Stability against breakup of t p d̄ μ⁻

Four point charges move in continuous three-dimensional space, with H = Σ pᵢ²/2mᵢ + Σᵢ<ⱼ qᵢqⱼ/rᵢⱼ and ħ = 1. Particles 1 to 4 are t, d̄, p, μ⁻, with charges +1, −1, +1, −1 and masses 26.58, 17.75, 8.88, 1 in muon masses, so that energies are in muonic hartree. Only Coulomb forces act, and nothing decays. E is the bottom of the spectrum, at zero total momentum. Labels such as 12 name groups of particles. Is there a bound state, and by how much?

All bounds are rounded outwards (lower ones down, upper ones up). Percentages come from the printed numbers and, except the first trial function's, are rounded down.

By the HVZ theorem the continuum starts at the lowest breakup into two fragments. A trial energy proves binding only against lower bounds on those. A fragment with no attraction counts as 0, and a pair with attraction −g/r and ν = 1/mᵢ + 1/mⱼ has −g²/(2ν). Triples are bounded below by a verified local energy (Barta) or by their pairs. Upper bounds come from Gaussians or from their own breakups. Rounded outwards:
12 (t d̄): g = 1, ν = 1/26.58 + 1/17.75, energy [−5.321397, −5.321396]
14 (t μ⁻): g = 1, ν = 1/26.58 + 1, energy [−0.481871, −0.481870]
23 (d̄ p): g = 1, ν = 1/17.75 + 1/8.88, energy [−2.959445, −2.959444]
34 (p μ⁻): g = 1, ν = 1/8.88 + 1, energy [−0.449393, −0.449392]
123 (t d̄ p): [−5.328720, −5.321396], not shown to be below its pair 12
124 (t d̄ μ⁻): [−5.328000, −5.321396], not shown to be below its pair 12
134 (t p μ⁻): [−0.521295, −0.519863], at least 7.8% below its pair 14
234 (d̄ p μ⁻): [−2.965200, −2.959444], not shown to be below its pair 23

The breakups are:
fragments | their charges | energy
12 + 34 | 0, 0 | [−5.770790, −5.770788]
124 + 3 | −1, +1 | [−5.328000, −5.321396]
123 + 4 | +1, −1 | [−5.328720, −5.321396]
14 + 23 | 0, 0 | [−3.441316, −3.441314]
234 + 1 | −1, +1 | [−2.965200, −2.959444]
134 + 2 | +1, −1 | [−0.521295, −0.519863]
13 + 24 | +2, −2 | 0
The lowest is 12 + 34.

A first trial function is exp(−Σ aᵢⱼrᵢⱼ²), with a₁₂ = 32, a₁₄ = 0.0051, a₂₃ = 0.067, a₃₄ = 0.22 and the rest zero. Its kinetic energy is (3/2)Σaν ≈ (3/2)(32 × 0.09396 + 0.0051 × 1.038 + 0.067 × 0.1690 + 0.22 × 1.113) ≈ 4.90. Each ⟨1/r⟩ is √(8/(πΩ)), where Ω is the pair's resistance in a network of conductances aᵢⱼ: Ω₁₂ = 0.03125, Ω₁₃ = 13.92, Ω₁₄ = 17.74, Ω₂₃ = 13.89, Ω₂₄ = 17.71, Ω₃₄ = 4.450. The potential energy is −9.027 + 0.4277 − 0.3789 − 0.4282 + 0.3792 − 0.7565 ≈ −9.78. The total, about −4.88, is 15% short of −5.770790.

Sums of such Gaussians, with every aᵢⱼ locally optimized as a random search adds terms, under a growing cap on their widths, give in ball arithmetic the upper bounds U. Margins are relative, and rounded down.
Gaussians | U | margin below −5.770790 | seconds
1 | −4.8965 | −15.2% | 0.07
3 | −5.6693 | −1.76% | 0.3
8 | −5.7586 | −0.212% | 1
20 | −5.770009 | −0.0136% | 2.5
60 | −5.770707 | −0.00144% | 5.8
200 | −5.770742 | −8.32×10⁻⁴% | 15

The best U stays 4.6×10⁻⁵ above the fragments' upper bound, with ⟨r₂₄⟩ = 56 in the last trial state. So no binding is found, though these bounds don't exclude it. A separate splitting of H into triples gives E ≥ −5.874, so the binding energy is at most 0.104.